A one-dimensional atom A₃BC with contact forces

The real line holds three bosons A of mass 9 and charge −1, one particle B of mass 4 and charge 1 and a fixed centre C of charge 1. H = Σpᵢ²/2mᵢ + Σgᵢⱼδ(xᵢ − xⱼ) over ten pairs (ħ = 1), with the charges' products g(AA) = 1, g(AB) = −1, g(AC) = −1 and g(BC) = 1. Is A₃BC stable, and where is the bottom E of its spectrum?

Decimal bounds, including those on the margin of stability, are rounded outwards (lower ones down, upper ones up). Percentages come from the printed bounds.

A pair of reduced mass μ has the cusp exp(−κ|x|), with κ = −μg: κ(AA) = −1 × 9/2 = −9/2, κ(AB) = 1 × 36/13 = 36/13, κ(AC) = 1 × 9 = 9 and κ(BC) = −1 × 4 = −4. So AB is bound at −½ × 36/13 × 1 = −18/13 and AC is bound at −½ × 9 × 1 = −9/2.

Share each particle's kinetic energy equally among its attractive pairs (two for A, three for B), which then have reduced masses μ(AB) = 36/5 and μ(AC) = 18. Dropping the AA and BC repulsion leaves E ≥ −Σμg²/2 = −189/5 = −37.8000.

Barta: E is at least the least Hψ/ψ of any positive ψ. The product ψ of the ten cusps cancels every δ, and decays in each gap at the rate a = Σκ of the pairs spanning it. With vᵢ = −∂ᵢ ln ψ/mᵢ, the ten orderings up to reflection have
ordering | a | v | Hψ/ψ = −Σ½mv² | probability, rounded to sum to 1
AAABC | 36/13, 189/13, 459/13, 23 | −4/13, −17/13, −30/13, 40/13, 0 | −17245/338 | 0.0010
AAACB | 36/13, 189/13, 459/13, 56/13 | −4/13, −17/13, −30/13, 0, 14/13 | −11629/338 | 0.0052
AABAC | 36/13, 189/13, 101/13, 23 | −4/13, −17/13, 22/13, −22/13, 0 | −9037/338 | 0.0044
AABCA | 36/13, 189/13, 101/13, 36/13 | −4/13, −17/13, 22/13, 0, 4/13 | −4825/338 | 0.0371
AACAB | 36/13, 189/13, 20/13, 56/13 | −4/13, −17/13, 0, −4/13, 14/13 | −3673/338 | 0.1203
AACBA | 36/13, 189/13, 20/13, 36/13 | −4/13, −17/13, 0, −4/13, 4/13 | −2953/338 | 0.1872
ABAAC | 36/13, 20/13, 101/13, 23 | −4/13, 4/13, −9/13, −22/13, 0 | −5293/338 | 0.0422
ABACA | 36/13, 20/13, 101/13, 36/13 | −4/13, 4/13, −9/13, 0, 4/13 | −1081/338 | 0.3503
ACAAB | 36/13, 101/13, 20/13, 56/13 | −4/13, 0, 9/13, −4/13, 14/13 | −1801/338 | 0.2252
BAAAC | 56/13, 20/13, 101/13, 23 | −14/13, 4/13, −9/13, −22/13, 0 | −6013/338 | 0.0271
The least value, in AAABC, proves E ≥ −17245/338 ≥ −51.0208. The probabilities go as 1/Πa, and averaging with their unrounded values gives E ≤ −7.2847.

The v need not be a gradient. Squaring ∂ᵢ + mᵢvᵢ proves E ≥ −max Σ½mv² whenever the separation speeds of two neighbours, before and after their exchange, add up to at least −2g: −2 for AA, 2 for AB, 2 for AC and −2 for BC. The centre C keeps v = 0. The optimum rounds to this, with v reversed and negated in mirror images.
ordering | v | Σ½mv²
AAABC | −0.01, −0.01, −0.87, 1.94, 0 | 10.93415
AAACB | 0, −0.48, −1.48, 0, 0 | 10.8936
AABAC | −0.16, −1.16, −0.21, −1.02, 0 | 10.9404
AABCA | 0, −0.83, 1.32, 0, 0.98 | 10.90665
AACAB | −0.2, −1.2, 0, 0.52, 1.24 | 10.952
AACBA | −0.33, −1.33, 0, −0.68, 0.6 | 10.9949
ABAAC | −1.07, −0.97, 0.08, −0.92, 0 | 10.87145
ABACA | −0.82, −0.52, −0.67, 0, 1.08 | 10.83545
ACAAB | −0.86, 0, 0.8, −0.2, 1.5 | 10.8882
BAAAC | −1.32, 0.58, −0.14, −1.14, 0 | 10.935
In AABCA, for instance, AA has 2 × (−0.83) = −1.66, AB has 2.15 − 0.15 = 2 with ABACA, BC has −1.32 − 0.68 = −2 with AACBA and CA has 0.98 + 1.02 = 2 with AABAC. Hence E ≥ −10.9949.

For an upper bound, let the rate in a gap depend freely on the two groups that it separates: a = 5.1 for A–A₂BC, 4.9 for B–A₃C, 21.6 for C–A₃B, 15.3 for A₂–ABC, 5 for AB–A₂C, 10.9 for AC–A₂B and 29.9 for BC–A₃.
ordering | probability | v | Σ½mv² | contacts Σga
AAABC | 0.0062 | −17/30, −17/15, −73/45, 2.075, 0 | 27.68 | 5.1 + 15.3 − 29.9 + 21.6 = 12.1
AAACB | 0.0274 | −17/30, −17/15, −73/45, 0, 1.225 | 22.07 | 5.1 + 15.3 − 29.9 + 4.9 = −4.6
AABAC | 0.0170 | −17/30, −17/15, 1.1, −107/90, 0 | 16.01 | 5.1 − 15.3 − 10.9 − 21.6 = −42.7
AABCA | 0.0721 | −17/30, −17/15, 1.1, 0, 17/30 | 11.09 | 5.1 − 15.3 + 10.9 − 5.1 = −4.4
AACAB | 0.1636 | −17/30, −17/15, 0, 1/90, 1.225 | 10.23 | 5.1 − 15.3 − 5 − 4.9 = −20.1
AACBA | 0.1572 | −17/30, −17/15, 0, −0.025, 17/30 | 8.671 | 5.1 − 15.3 + 5 − 5.1 = −10.3
ABAAC | 0.0521 | −17/30, 0.025, −59/90, −107/90, 0 | 9.741 | −5.1 − 5 + 10.9 − 21.6 = −20.8
ABACA | 0.2206 | −17/30, 0.025, −59/90, 0, 17/30 | 4.825 | −5.1 − 5 − 10.9 − 5.1 = −26.1
ACAAB | 0.2296 | −17/30, 0, 59/90, 1/90, 1.225 | 6.381 | −5.1 − 10.9 + 5 − 4.9 = −15.9
BAAAC | 0.0542 | −1.225, −1/90, −59/90, −107/90, 0 | 11.30 | −4.9 + 5 + 10.9 − 21.6 = −10.6
The unrounded entries give E ≤ −8.5363, and sums of 3, 8 and 24 such functions, with identical particles told apart and then symmetrized, give −8.7587, −8.9158 and −9.0048 (2.4 s).

Against E ≤ −9.0048, relative gaps are 320% for shared kinetic energy, 467% for Barta and 21% for the unrounded v, whose bound is −10.9165 (20 ms). Dropping the AA repulsion lowers that to −18.813. Dropping the BC repulsion lowers that to −13.231. Uncertified, the optimum's multipliers (and the trial state) give probability 0.111 (0.199) to ABACA, 0.138 (0.196) to ACAAB and 0.126 (0.180) to AACAB, the trial state's three likeliest orderings, while ⟨δ⟩ is 0.77 (1.59) for AA, 2.95 (2.55) for AB, 5.30 (5.64) for AC and 0.62 (1.80) for BC.

The same bound on the fragments gives thresholds of at least −8.6819 for A + A₂BC, at least −7.6348 for AB + A₂C, at least −7.3574 for AC + A₂B, at least −7.1262 for B + A₃C, at least −5.4038 for A₂ + ABC, at least −4.0023 for C + A₃B and 0 for BC + A₃. So A₃BC is stable, by at least 0.3229, or about 3.6% of |E|.